Two strictly correlated dipoles in a dome-shaped dot with a power-law core

In the continuous plane, two dipoles have a density ρ that is the sum of a part ∝ (1 + r²/4)⁻⁴, holding 1, and a part ∝ (1 − r²/36)² for r < 6, holding 1. Pairs at distance d repel with w = 1/d³. V is the least mean repulsion of any plan, a joint distribution of the two positions with density ρ.

Bounds on the repulsion are rounded outwards (lower ones down, upper ones up). Gaps come from the printed numbers.

The distance is at most r₁ + r₂, with equality on opposite sides of the centre. Its mean is therefore at most ∫rρ ≈ 1·1.178 + 1·(96/35) ≈ 3.921, and as w is falling and convex, V ≥ w(∫rρ) ≥ 0.0165. Convexity also makes it best to match small radii with large ones, since swapping partners brings two distances closer together whenever one pair has both larger radii. With N(r) the mean number within r, the optimal plan has N(r₁) = t and N(r₂) = 2 − t, for t uniform in (0, 1). The two radii meet at r = 1.65.

To bound its energy, cut t into K equal slices. Since w is convex, a pair's mean repulsion in a slice is at least w at its mean distance (Jensen), and at most the chord of w there, drawn across all distances that the positions' ranges allow (w at the least, if they are unbounded). For K = 5, with the chords from unrounded radii:
t | inner radius | outer radius | mean distance | repulsion ≥ | ≤
0 to 0.2 | 0 to 0.519 | 3.91 to ∞ | 0.338 + 4.52 | 0.0087 | 0.0168
0.2 to 0.4 | 0.519 to 0.785 | 3.16 to 3.91 | 0.655 + 3.52 | 0.0137 | 0.0151
0.4 to 0.6 | 0.785 to 1.04 | 2.56 to 3.16 | 0.9120 + 2.855 | 0.0187 | 0.0202
0.6 to 0.8 | 1.04 to 1.32 | 2.06 to 2.56 | 1.177 + 2.305 | 0.0236 | 0.0256
0.8 to 1 | 1.32 to 1.65 | 1.65 to 2.06 | 1.480 + 1.849 | 0.0271 | 0.0292

Averaging over the slices, with the last upper bound standing for V in gap/V:
K | V ≥ | V ≤ | gap/V | time
1 | 0.0165 | 0.2223 | 1112% | <0.01 s
2 | 0.0180 | 0.0401 | 119% | <0.01 s
5 | 0.01836 | 0.02138 | 16% | 0.01 s
20 | 0.018487 | 0.018707 | 1.2% | 0.03 s
100 | 0.0184957 | 0.0185134 | 0.096% | 0.2 s
500 | 0.0184972 | 0.0185012 | 0.022% | 0.8 s

The dual certificate is the Kantorovich potential u, with u′(r) = w′(r + f), where f is the partner's radius, and u(∞) = 0. Then u(r₁) + u(r₂) − w(d) is greatest on the plan, where it equals 0.0734, so V = ∫ρu − 0.0734. Uncertified values:
r | N(r) | f | w(r + f) | u(r) | u(f)
0.11 | 0.010 | 5.36 | 0.0061 | 0.0731 | 0.0064
0.25 | 0.051 | 4.79 | 0.0078 | 0.0726 | 0.0086
0.44 | 0.148 | 4.15 | 0.0103 | 0.0715 | 0.0122
0.66 | 0.302 | 3.50 | 0.0139 | 0.0697 | 0.0176
0.85 | 0.451 | 3.00 | 0.0175 | 0.0674 | 0.0235
1 | 0.569 | 2.65 | 0.0206 | 0.0651 | 0.0288
1.2 | 0.718 | 2.257 | 0.0242 | 0.0613 | 0.0362
1.5 | 0.914 | 1.817 | 0.0274 | 0.0544 | 0.0464
1.7 | 1.026 | 1.6033 | 0.0277 | 0.0493 | 0.0518
2.3 | 1.299 | 1.176 | 0.0238 | 0.0354 | 0.0618
3.2 | 1.611 | 0.771 | 0.0160 | 0.0209 | 0.0684
4.1 | 1.841 | 0.456 | 0.0106 | 0.0126 | 0.0714